Three proposed lower bounds for BHe⁶⁺ at R = 0.12

In atomic units and in the continuum, h = −∇²/2 − 5/r₁ − 2/r₂, with the centres fixed 0.12 apart. E is its lowest level.
Test these claims.
(a) By Teller's theorem the total energy, with the repulsion 10/0.12, is at least that of the separated parts, so E ≥ −25/2 − 10/0.12.
(b) Each centre binds the electron by at most its own 1s energy, so E ≥ −25/2 − 2.
(c) The first atom has at least −25/2, and by Newton's theorem its cloud feels at most 2/0.12 from the other centre, so E ≥ −25/2 − 2/0.12.

Final and intermediate bounds are rounded outwards (lower ones down, upper ones up) unless marked otherwise, with their coefficients and those of P rounded in the safe direction. The gap comes from the printed bounds.

1. A bound that holds. Put ξ = (r₁ + r₂)/0.12, η = (r₂ − r₁)/0.12, x = (1 − η)/2 and ψ = (ξ + c)^σ·e^(βη − pξ)P(x), with σ = 0.84/(2p) − 1. Then hψ/ψ + 2p²/0.12² = (GP/P − f)/(2r₁r₂), where y = 1/(ξ + c),
f = σ[2pc + σ + 1 − 2(p(c² − 1) + cσ)y + (σ − 1)(c² − 1)y²] and GP = x(1 − x)(4(p² − β²)P + 4βP′ − P″) + (1 − 2x)((2β − 0.36)P − P′).
By Barta's inequality, P > 0 and GP ≥ P·max f prove that h is at least −2p²/R², with R the distance between the centres. P comes from the power series, and a polynomial is nonnegative on [0, 1] if its coefficients' running sums are.
At p = 0.403, σ = 0.84/0.806 − 1 ≈ 0.042184, and c = 0.97 gives f ≤ 0.0770 − 0.0014y + 0.0024y² ≤ 0.077 for 0 < y ≤ 1/1.97.
With β = 0.15, P = 1 − 0.14x + 0.08x² has GP − 0.077P = 0.003 + 0.014816x − 0.00574504x² + 0.03671992x³ − 0.04477088x⁴, with running sums 0.003, 0.017816, 0.01207096, 0.04879088, 0.00402.
So E ≥ −2·0.403²/0.12² ≥ −22.557.

2. A trial state. Take e^(−0.39ξ)Y with Y = 1 + 0.2η + 0.04η². The volume element is (ξ² − η²)dξ dη. So for charges Z₁ and Z₂ and a decay rate w in ξ, ⟨h⟩ = 2⟨w²(ξ² − 1) + (1 − η²)Y′²/Y² − R(Z₁ + Z₂)ξ − R(Z₁ − Z₂)η⟩/(R²⟨ξ² − η²⟩), with separate averages over ξ and η. The weight e^(−0.78ξ) on ξ > 1 gives ⟨ξ⟩ = 89/39 and ⟨ξ²⟩ = 10421/1521. Also
Y² = 1 + 0.4η + 0.12η² + 0.016η³ + 0.0016η⁴ and (1 − η²)Y′² = 0.04 + 0.032η − 0.0336η² − 0.032η³ − 0.0064η⁴.
The weight Y² has mean 1.04032 on |η| < 1, and gives ⟨η⟩ = 1280/9753, ⟨η²⟩ = 23465/68271 and ⟨(1 − η²)Y′²/Y²⟩ = 86/3251. So
⟨h⟩ ≈ 2(0.39²·5.85141 + 0.0264534 − 0.84·2.28205 − 0.36·0.131242)/(0.12²(6.85141 − 0.343704)), and ⟨h⟩ ≤ −22.360.

3. The claims.
(a) comes to −95.833 (rounded up). That's true, as E ≥ −22.557, but the argument fails. Teller's theorem is about the Thomas–Fermi functional, not the Schrödinger equation.
(b) comes to −14.5, and is false: the trial state lies at least 7.86 below it. Each 1s energy uses the whole kinetic energy, and h has it only once.
(c) comes to −29.166 (rounded up). That's true, as E ≥ −22.557, but the argument fails. Newton's theorem needs a spherical cloud, and the electron can move towards the other centre.

Result: −22.557 ≤ E ≤ −22.36. The gap is 0.88% of the trial state's total binding, 22.36.